Certifying the spin gap of the dianion of 2-phenylbutadiene in the Pariser–Parr–Pople model

The neutral parent is C₁₀H₁₀, with the SMILES C=CC(=C)c1ccccc1. Its 10 carbons, numbered in that order, have one π orbital each, and the 10 bonds are 1–2–3–4, 5–6–7–8–9–10, 3–5 and 5–10. The Hamiltonian is H = −t Σ hᵢⱼ + U Σ nᵢ↑nᵢ↓ + Σ Vᵢⱼ(nᵢ − 1)(nⱼ − 1), where hᵢⱼ = Σσ (c†ᵢσ cⱼσ + h.c.) hops along a bond. Here t = 2.4 eV and U = 8 eV. The geometry is idealized as flat, with bonds of 1.4 Å, regular rings, radial bonds from the rings and 120° angles in the chains; 1–2–3–5 and 2–3–5–6 are trans. The last sum has each pair of atoms once. At r Å apart, Vᵢⱼ is the screened form U/(2√(1 + 0.6117r²)) rounded to 0.01 eV, which at the shortest distances gives 2.70 eV at 1.40 Å, 1.87 eV at 2.42 Å and 1.66 eV at 2.80 Å.

For 12 π electrons in this finite lattice model, E(S) is the lowest energy with total spin S. Which spin lies lowest, and by how much?

Bounds are rounded outwards (lower ones down, upper ones up). Gaps and ratios come from the rounded numbers.

The Hückel levels are ±5.314, ±4.020, ±2.400 (twice) and ±1.294 eV, so 12 free electrons close a shell below a gap of 1.106 eV. The table has the first four of the five possible spins.

S | multiplets | free electrons | E(S) ≤ (Lanczos vector)
0 | 13,860 | −28.27 | −3.708
1 | 20,790 | −27.16 | −3.584
2 | 8,250 | −23.47 | −1.014
3 | 1,155 | −17.05 | 3.166

The trial states suggest Δ = E(1) − E(0) ≈ 0.124 eV, but a positive lower bound on Δ needs a lower bound on E(1) above −3.708 eV. We minimize ⟨H⟩ over moments for which ⟨A†B⟩ is a positive semidefinite matrix, and verify the dual solution in interval arithmetic. The sector enters as ⟨A†Z⟩ = 0 for Z = Σnᵢ − 12 and the total Sᶻ − S and S⁺, which annihilate a multiplet's top state. Rung 0 draws A and B from 1, cᵢσ, nᵢ, nᵢ↑nᵢ↓, cᵢ↑cᵢ↓ and the spins Sᵢ, and each later rung adds a family, all together with adjoints, spin-rotated images and i ↔ j.

rung | added | moments | seconds | E(0) ≥ | E(1) ≥ | Δ ≥ | Δ ≤
0 | – | 335 and 615 | 0.7 | −11.470 | −10.697 | −6.989 | 7.886
1 | nᵢ↓cᵢ↑ on the 10 atoms | 470 and 885 | 1.2 | −7.075 | −6.351 | −2.643 | 3.491
2 | c†ᵢσ cⱼσ′ and cᵢσ cⱼσ′ on the 10 bonds | 1024 and 2375 | 12 | −5.601 | −4.980 | −1.272 | 2.017
3 | Sᶻᵢcⱼ↑ + S⁻ᵢcⱼ↓ on the 10 bonds | 1476 and 3279 | 26 | −4.936 | −4.503 | −0.795 | 1.352

No rung proves Δ > 0: the last leaves 0.919 eV between the bounds on E(1), which is 7.4 times the expected gap. The differences of each rung's two lower bounds, 0.724, 0.621 and 0.433 eV from rung 1 on, are only estimates. At rung 1, a rotation-invariant mixture with only ⟨S²⟩ ≥ 2 has 470 moments and gives E(1) ≥ −7.075 eV, a loss of 0.724 eV. Keeping Sᶻ = 1 but dropping the condition on S⁺ gives −6.351 eV, with no loss at these digits.

Some uncertified moments at rung 3, beside the trial states', are:

moment | S = 0, optimum | S = 0, trial | S = 1, optimum | S = 1, trial
⟨Sᶻ₁⟩ | 0.000 | 0.000 | 0.180 | 0.155
⟨Sᶻ₂⟩ | 0.000 | 0.000 | 0.059 | 0.024
⟨Sᶻ₃⟩ | 0.000 | 0.000 | 0.016 | 0.019
⟨Sᶻ₄⟩ | 0.000 | 0.000 | 0.243 | 0.257
⟨Sᶻ₅⟩ | 0.000 | 0.000 | 0.061 | −0.034
⟨Sᶻ₆⟩ | 0.000 | 0.000 | 0.103 | 0.182
⟨Sᶻ₇⟩ | 0.000 | 0.000 | 0.081 | 0.117
⟨Sᶻ₈⟩ | 0.000 | 0.000 | 0.072 | −0.021
⟨h₁₂⟩ | 1.302 | 1.377 | 1.240 | 1.355
⟨h₂₃⟩ | 0.992 | 0.981 | 1.027 | 1.032
⟨h₃₄⟩ | 1.193 | 1.162 | 1.149 | 1.149
⟨h₃₅⟩ | 0.852 | 0.883 | 0.827 | 0.767
⟨h₅₆⟩ | 1.000 | 0.897 | 1.018 | 1.112
⟨h₅,₁₀⟩ | 0.998 | 0.854 | 1.017 | 1.170
⟨h₆₇⟩ | 1.175 | 1.406 | 1.084 | 0.819
⟨h₇₈⟩ | 1.078 | 0.944 | 1.102 | 1.259
electrons per orbital at −1.294 | 1.944 | 1.952 | 1.905 | 1.928
electrons per orbital at 1.294 | 1.285 | 1.568 | 1.003 | 1.001
electrons per orbital at 2.400 | 0.397 | 0.247 | 0.576 | 0.559
electrons per orbital at 4.020 | 0.102 | 0.124 | 0.076 | 0.072

For the plain Hubbard model on the same graph, in units of t, the first rungs give these lower bounds on Δ.

model | E(0) ≤ | E(1) ≤ | difference | rung 1 | rung 2
Hubbard, U = 1t | −8.218 | −7.964 | 0.254 | 0.040 | 0.082
Hubbard, U = 2t | −4.998 | −4.890 | 0.108 | −0.459 | −0.312
Hubbard, U = 4t | 0.589 | 0.585 | −0.004 | −1.144 | −0.794